The best shape of cluster for the ionic Hubbard model on the tetragonal lattice at n = 1/3

Spin-½ electrons move on an infinite three-dimensional lattice with sites A and B in each cell. Each cell's bonds, with the far end's cell offset in brackets, are of two types:
  α (in the layers): A–B, B–A(1,0,0), B–A(0,1,1), A–B(1,−1,−1), with t = 1
  β (between layers): B–A(0,1,0), B–A(0,0,1), with t = 0.5
Each site has six bonds.

  H = −Σ_bonds t T_ij + Σ_sites [U d_i + ε n_i],

with T_ij = Σ_σ (c†_iσ c_jσ + h.c.), n_i = n_i↑ + n_i↓ and d_i = n_i↑ n_i↓. Here U = 2; ε = −2 on A; ε = 2 on B. There are n = 1/3 electrons per site, or 2/3 per cell, and e is the ground-state energy per site.

Which of these clusters of seven sites gives the highest lower bound on e? Sites are named by position, so B100 is site B of cell (1,0,0).
  (a) B001 B002 B011 A012 B012 B020 A021
  (b) A022 B022 B101 A102 B110 A111 B111
  (c) B020 A021 B021 A022 B100 A110 B110
  (d) A011 A100 B100 A101 A110 A111 A200
  (e) A021 B021 B100 A101 A110 B110 A111
  (f) A020 B020 B100 A110 B110 A111 A120
  (g) A011 B011 A012 A022 B100 A111 B111
  (h) A011 B011 A012 B100 A101 B101 A111
  (i) B010 A011 B011 A021 B100 A110 B110

Bounds are rounded outwards (lower ones down, upper ones up). Gaps come from the printed numbers.

Averaging a ground state over the lattice's symmetries keeps its energy and gives equivalent terms equal means. So if a cluster operator h has the same total coefficient, for each type of term, as one cell of H − μ Σ n_i, then 2e − (2/3)μ = ⟨h⟩, which is at least the lowest level λ of h over all sectors of particle number and Sᶻ. Each bound has its own best μ, and a cluster's means refer to a mixture of the lowest states of h with the right density. A cell has four α bonds and two β bonds, so with the sites numbered as listed, equal weights are:
cluster | bonds | shape | weight of a bond (α, β) | of a site (A, B)
(a) | α 14 45, β 24 34 37 67 | tree | 2, 1/2 | 1/2, 1/5
(b) | α 12 17 67, β 34 36 56 | tree | 4/3, 2/3 | 1/3, 1/4
(c) | α 23 27 67, β 12 34 56 | tree | 4/3, 2/3 | 1/3, 1/4
(d) | α 13 23 36 37, β 34 35 | star | 1, 1 | 1/6, 1
(e) | α 12 16 37 56, β 34 35 67 | 4-ring, three dangling sites | 1, 2/3 | 1/4, 1/3
(f) | α 12 27 36 45, β 34 56 57 | 4-ring, three dangling sites | 1, 2/3 | 1/4, 1/3
(g) | α 12 15 24 26 47 56 67, β 23 | two 4-rings, one dangling site | 4/7, 2 | 1/4, 1/3
(h) | α 12 14 27 36 47 56, β 23 45 67 | three 4-rings | 2/3, 2/3 | 1/4, 1/3
(i) | α 14 16 23 25 47 67, β 12 34 56 | three 4-rings | 2/3, 2/3 | 1/3, 1/4

Upper bounds come from trial states. Uncorrelated sites, filled at random so as to minimize just the on-site terms, have energy −2/3. A Hartree–Fock state with no appreciable local spins and about equal densities on equivalent sites gives e ≤ −1.1912. Separate rods holding 5/9 of the bonds, in matrix-product states of bond dimension 50, give e ≤ −1.0817. A gap is the distance from a lower bound to −1.1912, relative to the energy −2/3 + 1.1912 ≈ 0.5245 gained over the uncorrelated sites.

Each bound is at its best μ. N lists the particle numbers in one optimal mixture, with uncertified probabilities.
cluster | equal weights | optimized weights | gap | N | seconds
(a) | −2.9314 | −1.7528 | 107% | 1 (0.05), 2 (0.94), 3 (0.01) | 2
(b) | −2.3558 | −1.7272 | 102% | 2 (0.79), 3 (0.21) | 2
(c) | −2.3747 | −1.7184 | 101% | 2 (0.79), 3 (0.21) | 2
(d) | −1.5374 | −1.5332 | 65% | 2 (0.50), 3 (0.48), 4 (0.02) | 1
(e) | −1.8861 | −1.6978 | 97% | 2 (0.55), 3 (0.45) | 2
(f) | −1.7458 | −1.7090 | 99% | 2 (0.55), 3 (0.45) | 2
(g) | −1.7235 | −1.6039 | 79% | 2 (0.55), 3 (0.45) | 2
(h) | −1.6636 | −1.6359 | 85% | 2 (0.55), 3 (0.45) | 1
(i) | −1.7244 | −1.6877 | 95% | 2 (0.80), 3 (0.20) | 1

Cluster (d) is best either way. More bonds do not settle it: (h) has 9, against 6 in (d). Reweighting helps (a) most, by 1.1786.

The weights of (a), at μ = −4.99, round to
  h = −4(T_14 + T_45)/2 − 0.23 T_24 − 0.5 T_34 − 0.26 T_37 − 0.01 T_67 + 1.94 d_4 + 0.06 d_7 + 0.62(d_1 + d_5)/2 + 0.27 d_2 + 1.12 d_3 − 0.01 d_6 + 2.83 n_4 + 0.16 n_7 + 5.73(n_1 + n_5)/2 + 0.27 n_2 + 0.98 n_3 + 0.01 n_6.
With 0, 1, 2, … electrons the lowest levels are about 0.00, −0.178, −0.179, −0.173, −0.165, −0.01, 0.18, 0.65, 1.26, 2.53, 4.68, 7.64, 10.74, 17.01, 23.96. The proved minimum gives e ≥ [−0.1793 − 4.99 × 2/3]/2 ≥ −1.7530. A separate certificate, not shown, has less rounded coefficients, and its own minimum over all particle numbers gives −1.7528.

The weights of (g), at μ = −2.68, round to
  h = −1.79(T_12 + T_24)/2 − 0.54(T_15 + T_47)/2 − 0.88 T_26 − 0.79(T_56 + T_67)/2 − T_23 + 0.94(d_1 + d_4)/2 + 0.31 d_3 + 0.75 d_6 + 1.68 d_2 + 0.32(d_5 + d_7)/2 + 0.23(n_1 + n_4)/2 + 0.12 n_3 + 0.33 n_6 + 3.93 n_2 + 0.75(n_5 + n_7)/2.
The levels are about 0.00, −0.75, −1.420, −1.422, −1.417, −1.32, −1.19, −0.81, −0.34, 0.40, 1.21, 2.27, 3.55, 8.50, 14.72. The proved minimum gives e ≥ [−1.4221 − 2.68 × 2/3]/2 ≥ −1.6044. A separate certificate with less rounded coefficients gives −1.6039.

For (d), at μ = −2, h is the sum over rows of the coefficient times the average of the operators.
operators | equal share | mean at equal shares (uncertified) | optimized coefficient, rounded
d_i on A, total 2:
  d_1, d_2, d_6, d_7 | 2/3 | 0.03 | 2
  d_4, d_5 | 1/3 | 0.01 | 0
The terms that leave no choice add −4(T_13 + T_23 + T_36 + T_37)/4 − (T_34 + T_35)/2 + 2 d_3 + 4 n_3.
The levels are about 0.00, −0.92, −1.733, −1.733, −1.733, −1.725, −1.717, −1.64, −1.58, −1.38, −0.89, −0.41, 0.07, 5.28, 12.00. The proved minimum gives e ≥ [−1.7330 − 2 × 2/3]/2 ≥ −1.5332.

The gap 0.3420 of (d) splits among the terms of H by the difference of their uncertified means:
term | coefficient per site | mean in the bound | in the best trial state | part of the gap
T_ij on α bonds | −2 | 0.6587 | 0.4143 | 0.4888
T_ij on β bonds | −0.5 | 0.3596 | 0.1886 | 0.0855
d_i on A | 1 | 0.0229 | 0.0631 | 0.0402
d_i on B | 1 | 0.0171 | 0.0068 | −0.0103
n_i on A | −1 | 0.3713 | 0.5024 | −0.1311
n_i on B | 1 | 0.2954 | 0.1643 | −0.1311

Two shapes can share H, each adding its own λ. Pairing (d) with (g) gives −1.5296, and pairing it with (a), (b), (c), (e), (f), (h) or (i) gains nothing at this precision.

Result: −1.5296 ≤ e ≤ −1.1912, a gap of 65%. The lower bound comes from pairing (d) with (g), by a separate certificate that is not shown.

With U tripled, the optimized bounds become (a) −1.7223, (b) −1.6727, (c) −1.6635, (d) −1.4728, (e) −1.6432, (f) −1.6606, (g) −1.5450, (h) −1.5786 and (i) −1.6264, so the lead is unchanged.